The muonic ion pμμ with rounded masses: a moment bootstrap for the energy, and which identities to add

Particles 1, 2 and 3 move with masses 1, 1 and 9 and charges −1, −1 and 1, and their centre of mass is at rest. The distances of 1 and 2 from 3 are a and b, and from each other u. Throughout, ∇² stands for Σ∇ᵢ²/mᵢ and ∇f·∇g for Σ∇ᵢf·∇ᵢg/mᵢ, summed over the moving particles. E is the ground-state energy. In units with ħ = 1, in which the Coulomb energy of unit charges at unit distance is 1,
  H = −∇²/2 + V, with V = −1/a − 1/b + 1/u.
A large variational calculation gives E ≈ −0.47253 (computed), and the continuum starts at −0.45. The task is to prove a lower bound without a basis set.

Use Hylleraas's coordinates s = a + b, t = a − b and u. Let p = ab, and let c = (a² + b² − u²)/(2ab) be the cosine of the angle at 3. So V = 1/u − s/p, and the configurations are |t| ≤ u ≤ s. The lowest state is unique and has no nodes, so it is a function of s, t and u that is even in t. With Δ = ∇²,
  |∇s|² = 20/9 + 2c/9, |∇t|² = 20/9 − 2c/9, |∇u|² = 2, ∇s·∇t = 0, ∇s·∇u = s(1 − c)/u, ∇t·∇u = t(1 + c)/u, Δs = 20s/(9p), Δt = −20t/(9p), Δu = 4/u.

Let ψ be the lowest state, ⟨X⟩ the mean of X with weight |ψ|², and g = ∇ ln ψ. For any function f, ⟨f(H − E)⟩ = 0, which after integrating by parts reads
  ⟨f|g|²/2 + f(V − E) − Δf/4⟩ = 0.
For any vector field Y, integrating by parts gives
  ⟨Y·g + div Y/2⟩ = 0,
where div(h∇v) = ∇h·∇v + hΔv. Here Y and ∇f must stay bounded near the charges, have no jumps, and grow at most like a power, so that no boundary term is left. The bootstrap keeps a few of these identities, forgets that they come from a wave function, and allows any probability distribution of the configuration and of g that satisfies them. The bound is the lowest energy of any allowed distribution. An identity that this distribution already satisfies can't improve it alone. One that it violates may not either, if other distributions tie with it. To prove a bound, add the identities with multipliers, so that f and Y become sums, and κ multiplies the virial theorem, ⟨|g|²/2 − V′/2⟩ = 0, where V′ is the derivative of V with respect to a dilation, which multiplies each term by its degree in length. Completing the square in g gives
  ⟨f(V − E) − κV′/2 − Δf/4 + div Y/2 − |Y|²/(2(f + κ))⟩ ≤ 0, provided that f ≥ 0 and f + κ ≥ 0.
So if the function in these brackets is nowhere negative with E₀ in place of E, then (E − E₀)⟨f⟩ ≥ 0, and E ≥ E₀. “Proved” means that this was verified rigorously for all configurations by Bernstein subdivision. Proved bounds are rounded down, and the gaps and their percentages come from the bounds and E as printed. Limits are for ε → 0⁺, and a vanishing probability can still add to a mean that is large there. The distributions are rounded, so they meet even the kept identities only to within about 3% of their terms.

Each round scans a list of 16 simple identities for single additions, taking each f with its matching Y. It also looks for groups, by adding all the identities up to some degree and, if they gain, dropping the least useful in turn. It sets aside additions that gain too little, are numerically doubtful, or would bring more than 8 new identities or 20 in all. Of the rest it keeps the one with the largest estimate of ln(old gap/new gap)/(n + 1), even if another has a better bound. Here n is the number of identities added, and the gap is to the computed E. Any other additions shown are picked afterwards, and only if their bounds are worse and don't nearly tie. The tests on the distributions also come afterwards, and play no part in the choice.

Start with (1) and (2):
  (1) f = 1: ⟨|g|²⟩/2 + ⟨1/u⟩ − ⟨s/p⟩ − E = 0.
  (2) Y = ∇s: ⟨∇s·g⟩ + 10⟨s/p⟩/9 = 0.
With f = 1 and Y = 0.9∇s, E ≥ −0.99 is proved, which leaves a gap of 0.52 to the computed E.
The allowed distribution with the lowest energy is about this one (computed), which no wave function has:
  probability 1 at s = 2/ε, t = 1/ε, u = 1/ε (both far away, in line on the same side of 3), with g = −0.9∇s
  probability 0.99ε at s = 5 + ε, t = 5, u = 5 (particle 2 at 3, in line on the same side of 3), with g = −0.9∇s

Round 1. Some of the candidate identities, tested on this distribution with E = −0.99:
  (3) f = s: ⟨s|g|²⟩/2 + ⟨s/u⟩ − 5⟨s/p⟩/9 − ⟨s²/p⟩ − E⟨s⟩ = 0.
    Here the left side tends to +∞.
  (4) Y = s∇s: ⟨s∇s·g⟩ + ⟨10 + c⟩/9 + 10⟨s²/p⟩/9 = 0.
    Here the left side tends to −∞.
  (5) Y = ∇u: ⟨∇u·g⟩ + 2⟨1/u⟩ = 0.
    Here the left side is 0 + 0 ≈ 0.00.
  (6) f = u: ⟨u|g|²⟩/2 − ⟨1/u⟩ + 1 − ⟨su/p⟩ − E⟨u⟩ = 0.
    Here the left side tends to +∞.
  (7) Y = t∇t: ⟨t∇t·g⟩ + ⟨10 − c⟩/9 − 10⟨t²/p⟩/9 = 0.
    Here the left side is 0 + 1.0 − 12.5 ≈ −11.5.
  (8) Y = u∇s: ⟨u∇s·g⟩ + ⟨s(1 − c)/u⟩/2 + 10⟨su/p⟩/9 = 0.
    Here the left side tends to −∞.
  (9) The virial theorem, from ⟨[H, G]⟩ = 0 for the generator G of dilations: ⟨|g|²⟩/2 + ⟨1/u⟩/2 − ⟨s/p⟩/2 = 0.
    Here the left side is 0.990 + 0 − 0.990 ≈ 0.000.
Adding identities to those kept so far would give (computed):
  (3) and (4): no gain (meaning under about 1% of what is left to gain)
  (5): no gain
  (6), (7) and (8): E ≥ −0.54
  (9): no gain
Keep (6), (7) and (8). Leaving one of them out would give, for example (computed):
  (6) and (7) alone: no gain
With f = 1 + 0.25u and Y = (0.93 + 0.1u)∇s − 0.13t∇t, E ≥ −0.537 is proved, which leaves a gap of 0.064.
The allowed distribution with the lowest energy is about this one (computed), which no wave function has:
  probability 0.63 at s = 6.5, t = 4.18, u = 4.18 (in line on the same side of 3), with g = −0.659∇s + 0.266∇t
  probability 0.37 at s = 2.91, t = 1.56, u = 2.91 (in line on opposite sides of 3), with g = −0.707∇s + 0.12∇t
  probability 0.0029ε² at s = ε + ε², t = ε, u = ε (both at 3, in line on the same side of 3), with g = −0.93∇s

Round 2. Some of the candidate identities, tested on this distribution with E = −0.537:
  (3) as above.
    Here the left side is 3.02 + 1.35 − 0.77 − 6.37 + 2.78 ≈ 0.01.
  (4) as above.
    Here the left side is −8.12 + 1.14 + 7.08 ≈ 0.10.
  (9) as above.
    Here the left side is 0.570 + 0.139 − 0.690 ≈ 0.019.
  (10) Y = u∇u: ⟨u∇u·g⟩ + 3 = 0.
    Here the left side is −0.12 + 3.00 ≈ 2.88.
Adding identities to those kept so far would give (computed):
  (3) and (4): no gain
  (9): no gain
  (10): E ≥ −0.512
Keep (10). With f = 1 + 0.6777u and Y = (0.98 + 0.38u)∇s − 0.23t∇t + 0.033u∇u, E ≥ −0.513 is proved, which leaves a gap of 0.040.
One more round was tried, but did not end in a better proved bound.

With 6 identities, the gap is 7.8% of the first one.